XY tree of five spins with a staggered mode

With Pauli matrices X, Y, Z, and no cut-off on the quanta, whose energy is the unit,
H = h + a†a + gV(a + a†), g = 0.4,
h = 0.5(Z₁ + Z₂ + Z₃ + Z₄ + Z₅) − 0.25(X₁X₂ + Y₁Y₂ + X₂X₃ + Y₂Y₃ + X₃X₄ + Y₃Y₄ + X₃X₅ + Y₃Y₅),
V = Z₁ − Z₂ + Z₃ − Z₄ − Z₅.
Enclose the lowest energy E.

Bounds, which may include a small safety margin, are rounded outwards (lower ones down, upper ones up). Gaps come from the printed numbers.

h has the lowest level −2.500. With |A|² = A†A, dropping |a + gV|² leaves h − 0.16V² ≥ −4.756, where
V² = 5 − 2(Z₁Z₂ − Z₁Z₃ + Z₁Z₄ + Z₁Z₅ + Z₂Z₃ − Z₂Z₄ − Z₂Z₅ + Z₃Z₄ + Z₃Z₅ − Z₄Z₅).
The bound ignores the commutators
C = [h, V] = −i(X₁Y₂ − Y₁X₂ − X₂Y₃ + Y₂X₃ + X₃Y₄ − Y₃X₄ + X₃Y₅ − Y₃X₅),
D = [V, C] = 4(X₁X₂ + Y₁Y₂ + X₂X₃ + Y₂Y₃ + X₃X₄ + Y₃Y₄ + X₃X₅ + Y₃Y₅),
C†C = 8 − 2(Z₁Z₂ − X₁X₃ − Y₁Y₃ + Z₂Z₃ − X₂X₄ − Y₂Y₄ − X₂X₅ − Y₂Y₅ + Z₃Z₄ + Z₃Z₅ − X₄X₅ − Y₄Y₅) + 2(X₁Y₂X₃Y₄ − X₁Y₂Y₃X₄ − Y₁X₂X₃Y₄ + Y₁X₂Y₃X₄ + X₁Y₂X₃Y₅ − X₁Y₂Y₃X₅ − Y₁X₂X₃Y₅ + Y₁X₂Y₃X₅).

Eigenstates have ⟨[H, Va]⟩ = ⟨(C − V)a − gV²⟩ = 0. Adding cg times this and its adjoint turns the square into |a + g(1 − c)V − gcC|², and leaves h − g²[(1 + c²)V² − c(1 − c)D + c²C†C]. Its lowest level, a lower bound on E for any c, is at least −4.734 at c = 0.02, −4.726 at 0.03, −4.714 at 0.05, −4.716 at 0.1 and −4.762 at 0.15 (near the best of eleven values tried, 10 ms in all). For c = 0.05 the operator is
h − 0.1604V² + 0.0076D − 0.0004C†C = −0.8052 + 0.5(Z₁ + Z₂ + Z₃ + Z₄ + Z₅) − 0.2196(X₁X₂ + Y₁Y₂ + X₂X₃ + Y₂Y₃ + X₃X₄ + Y₃Y₄ + X₃X₅ + Y₃Y₅) + 0.3216(Z₁Z₂ + Z₂Z₃ + Z₃Z₄ + Z₃Z₅) − 0.0008(X₁X₃ + Y₁Y₃ + X₂X₄ + Y₂Y₄ + X₂X₅ + Y₂Y₅ + X₄X₅ + Y₄Y₅) − 0.3208(Z₁Z₃ − Z₁Z₄ − Z₁Z₅ + Z₂Z₄ + Z₂Z₅ + Z₄Z₅) − 0.0008(X₁Y₂X₃Y₄ − X₁Y₂Y₃X₄ − Y₁X₂X₃Y₄ + Y₁X₂Y₃X₄ + X₁Y₂X₃Y₅ − X₁Y₂Y₃X₅ − Y₁X₂X₃Y₅ + Y₁X₂Y₃X₅).

The adiabatic bound works with the coordinate q = (a + a†)/2 instead. The zero-point energy of an oscillator of frequency κ gives a†a ≥ (1 − κ²)q² − (1 − κ)/2, and what is left can be minimized at each q. The lowest level of h + 0.8qV is concave in q, so it lies above its chords, and its slope is at most 4 in size. At q = −2.4, −2, …, 2.4 it is at least −10.229, −8.654, −7.091, −5.549, −4.055, −2.944, −2.501, −2.304, −3.055, −4.549, −6.091, −7.654, −9.229. With κ = 0.05 the worst piece is −0.839 + 3.9075q + 0.9975q² − 0.475, at q ≈ −1.959, so E ≥ −5.141. A finer and wider grid gives −5.140 at κ = 0.05, and a coherent state at q = −2 gives E ≤ −4.653.

Ritz gives −2.802 with 1 quantum, −3.298 with 2, −4.107 with 4, −4.612 with 8 and −4.6643549 with 16. From below, E ≥ x if every 32×32 pivot Fₙ = h + n − x − (n + 1)g²VFₙ₊₁⁻¹V is positive, where a completed square shows Fₙ ≥ n/2 for large n. With that and Ritz at 31 quanta, E is in [−4.6643630, −4.6643629] (90 ms). Relative to the shift from h's level (≈ 2.16) the gaps are 4.2% (square), 2.3% (commutator) and 22% (adiabatic).

uncertified means | h | V² | D | C†C
lowest level at c = 0 | −1.00 | 23.46 | 8.03 | 15.11
at c = 0.05 | −0.94 | 23.81 | 7.09 | 15.32
Ritz state, with ⟨a†a⟩ ≈ 3.8 | −0.83 | 24.32 | 5.20 | 16.00

As g varies, with the lower bounds on the left:
g | square | commutator (c) | adiabatic (κ) | E | coherent state
0.1 | −2.510 | −2.510 (0) | −2.603 (0.9) | [−2.510, −2.509] | −2.509
0.2 | −2.638 | −2.576 (0.2) | −2.753 (0.65) | [−2.541, −2.539] | −2.539
0.3 | −3.186 | −3.118 (0.1) | −3.491 (0.1) | [−3.048, −3.047] | −3.019
0.4 | −4.756 | −4.714 (0.05) | −5.140 (0.05) | [−4.665, −4.664] | −4.653
0.6 | −9.616 | −9.594 (0.03) | −10.067 (0.05) | [−9.572, −9.571] | −9.569
0.8 | −16.566 | −16.553 (0.02) | −17.040 (0) | [−16.540, −16.539] | −16.539